Ground-state bootstrap of a ring of double wells with one diagonal

On the whole of ℝ⁴, with ħ = 1, H = ½(p_x² + p_y² + p_z² + p_w²) + V and
  V = −0.5(x² + y² + z² + w²) + 0.5(x⁴ + y⁴ + z⁴ + w⁴) + 0.25[(x − w)² + (x − y)² + (x − z)² + (y − z)² + (z − w)²].
Bound the ground energy E₀ on both sides.

Bounds, including derived ones, are rounded outwards (lower ones down, upper ones up). Widths, growth factors and percentages come from the printed numbers, and keep two significant digits.

Expanded, V = 0.5x⁴ + 0.5y⁴ + 0.5z⁴ + 0.5w⁴ + 0.25x² − 0.5xy − 0.5xz − 0.5xw − 0.5yz + 0.25z² − 0.5zw. The ground state is invariant under (x, y, z, w) → (−x, −y, −z, −w), (y, w) → (w, y) and (x, z) → (z, x). The partial derivatives of V are
  V_x = 2x³ + 0.5x − 0.5y − 0.5z − 0.5w
  V_y = 2y³ − 0.5x − 0.5z
  V_z = 2z³ − 0.5x − 0.5y + 0.5z − 0.5w
  V_w = 2w³ − 0.5x − 0.5z
Stationarity, ⟨[H, O]⟩ = 0, gives
  O = xp_x: ⟨p_x²⟩ = 2⟨x⁴⟩ + 0.5⟨x²⟩ − 0.5⟨xy⟩ − 0.5⟨xz⟩ − 0.5⟨xw⟩
  O = yp_y: ⟨p_y²⟩ = 2⟨y⁴⟩ − 0.5⟨xy⟩ − 0.5⟨yz⟩
  O = xp_y − yp_x: −2⟨x³y⟩ + 2⟨xy³⟩ − 0.5⟨x²⟩ − 0.5⟨xy⟩ − 0.5⟨xz⟩ + 0.5⟨y²⟩ + 0.5⟨yz⟩ + 0.5⟨yw⟩ = 0
  O = xp_w − wp_x: −2⟨x³w⟩ + 2⟨xw³⟩ − 0.5⟨x²⟩ − 0.5⟨xz⟩ − 0.5⟨xw⟩ + 0.5⟨yw⟩ + 0.5⟨zw⟩ + 0.5⟨w²⟩ = 0
  O = yp_z − zp_y: −2⟨y³z⟩ + 2⟨yz³⟩ − 0.5⟨xy⟩ + 0.5⟨xz⟩ − 0.5⟨y²⟩ + 0.5⟨yz⟩ − 0.5⟨yw⟩ + 0.5⟨z²⟩ = 0
  O = zp_w − wp_z: −2⟨z³w⟩ + 2⟨zw³⟩ − 0.5⟨xz⟩ + 0.5⟨xw⟩ + 0.5⟨yw⟩ − 0.5⟨z²⟩ − 0.5⟨zw⟩ + 0.5⟨w²⟩ = 0
So E₀ = ⟨ε⟩, with ε = 1.5x⁴ + 1.5y⁴ + 1.5z⁴ + 1.5w⁴ + 0.5x² − xy − xz − xw − yz + 0.5z² − zw.

Every state has ⟨O†O⟩ ≥ 0, and the ground state also has ⟨O†[H, O]⟩ ≥ 0, as O cannot lower its energy. For O = ∂_x + W, with a polynomial W, these are ⟨P⟩ ≥ 0 and ⟨N⟩ ≥ 0, where
  P = xV_x + W² − W_x, N = ½V_xx − 2WV_x + 0.5|∇W|², and likewise in the other variables.

From below:
  O = ∂_x + 1.2x − 0.3y − 0.3z − 0.3w: P₁ = 2x⁴ + 1.94x² − 1.22xy − 1.22xz − 1.22xw + 0.09y² + 0.18yz + 0.18yw + 0.09z² + 0.18zw + 0.09w² − 1.2
  O = ∂_y − 0.3x + y − 0.3z − 0.1w: P₂ = 2y⁴ + 0.09x² − 1.1xy + 0.18xz + 0.06xw + y² − 1.1yz − 0.2yw + 0.09z² + 0.06zw + 0.01w² − 1
  O = ∂_z − 0.3x − 0.3y + 1.2z − 0.3w: P₃ = 2z⁴ + 0.09x² + 0.18xy − 1.22xz + 0.18xw + 0.09y² − 1.22yz + 0.18yw + 1.94z² − 1.22zw + 0.09w² − 1.2
  O = ∂_w − 0.3x − 0.1y − 0.3z + w: P₄ = 2w⁴ + 0.09x² + 0.06xy + 0.18xz − 1.1xw + 0.01y² + 0.06yz − 0.2yw + 0.09z² − 1.1zw + w² − 1
  ε − 0.5P₁ − 0.5P₂ − 0.5P₃ − 0.5P₄ = 0.5x⁴ + 0.5y⁴ + 0.5z⁴ + 0.5w⁴ − 0.605x² + 0.04xy + 0.04xz + 0.04xw − 0.595y² + 0.04yz + 0.02yw − 0.605z² + 0.04zw − 0.595w² + 2.2
This is 1.4 plus a sum of squares, whose exact Gram matrix has size 11.
Hence E₀ ≥ 1.4.

From above:
  O = ∂_x + 2.2x: N₅ = −8.8x⁴ + 0.8x² + 2.2xy + 2.2xz + 2.2xw + 2.67
  O = ∂_y + 2.2y: N₆ = −8.8y⁴ + 2.2xy + 3y² + 2.2yz + 2.42
  O = ∂_z + 2.2z: N₇ = −8.8z⁴ + 2.2xz + 2.2yz + 0.8z² + 2.2zw + 2.67
  O = ∂_w + 2.2w: N₈ = −8.8w⁴ + 2.2xw + 2.2zw + 3w² + 2.42
  −ε − 0.23N₅ − 0.22N₆ − 0.23N₇ − 0.22N₈ = 0.524x⁴ + 0.436y⁴ + 0.524z⁴ + 0.436w⁴ − 0.684x² + 0.01xy − 0.012xz + 0.01xw − 0.66y² + 0.01yz − 0.684z² + 0.01zw − 0.66w² − 2.293
This is −3.3 plus a sum of squares, whose exact Gram matrix has size 10.
Hence E₀ ≤ 3.3.

Give weight 1 to x, y, z and w and weight 2 to each momentum. Both conditions, for all O up to a total weight, and stationarity, for products of two such O, form a semidefinite program in the moments. Its least and greatest ⟨H⟩ bound E₀, and its duals are checked exactly. The width between the bounds is relative to the zero-point energy, E₀ − min V ≈ 2.73.

constraints | free moments | lower | upper | width | seconds
⟨V⟩ with position moments only | 19 | −0.5001 | none | — | 0.06
weight 2, without ⟨O†[H, O]⟩ ≥ 0 | 18 | 1.53 | none | — | 0.07
weight 2 (19 operators) | 18 | 1.53 | 3.21 | 0.62 | 0.1
weight 3 (55 operators) | 56 | 2.2239 | 2.313 | 0.033 | 0.5
weight 4 (140 operators) | 138 | 2.230904 | 2.2325 | 5.8×10⁻⁴ | 5
weight 5 (316 operators) | 322 | 2.23094539 | 2.2309487 | 1.2×10⁻⁶ | 89

Trial states give E₀ ≤ 2.294 (Hartree product) and E₀ ≤ 2.23094616 (15 oscillator states a variable). The bootstrap's upper bound passes the first at weight 4.

With constraints left out at weight 3, each bound's distance from the opposite end of the best interval, [2.23094539, 2.23094616], grows by the factor in brackets:

restriction | lower | upper
momenta appear in no product | 2.214 (×2.4) | 3.08 (×10)
no O above weight 2 mixes three variables | 2.2238 (×1.0) | 2.313 (×1.0)
⟨O†O⟩ only without momenta | 0.65 (×220) | 3.10 (×11)
⟨O†[H, O]⟩ ≥ 0 only to weight 2, stationarity kept | 1.53 (×99) | 3.21 (×12)
⟨O†O⟩ only to weight 2 | 1.53 (×99) | 3.21 (×12)

The same constraints bound other means. The further columns are uncertified.

mean of | certified at weight 3 | a loose optimum at weight 2, without ⟨O†[H, O]⟩ ≥ 0 | Hartree product state
x² | [0.337, 0.369] | 0.57 | 0.33
y² | [0.358, 0.394] | 0.61 | 0.36
xy | [0.044, 0.077] | 0.22 | 0 within 10⁻⁴
yw | [0.005, 0.047] | 0.15 | 0 within 10⁻⁴
x⁴ | [0.333, 0.365] | 0.32 | 0.30
p_x² | [0.765, 0.798] | 0.60 | 0.77

O = x + 0.87y + z + 0.87w − 0.08x³ − 0.04x²y − 0.03x²z − 0.04x²w − 0.03xz² − 0.04yz² − 0.08z³ − 0.04z²w has zero mean, ⟨O[H, O]⟩ ≤ 1.5381 and ⟨O²⟩ ≥ 1.438, so E₁ − E₀ ≤ 1.070 (diagonalization gives 0.946). The variance of x is at least 0.337, so the dipole sum rule makes its polarizability at least 4 × 0.337² ≥ 0.454. A Gaussian with variances 0.32, 0.35, 0.32 and 0.35 gives E₀ ≤ 2.3303, above the best upper bound by 3.6% of the zero-point energy.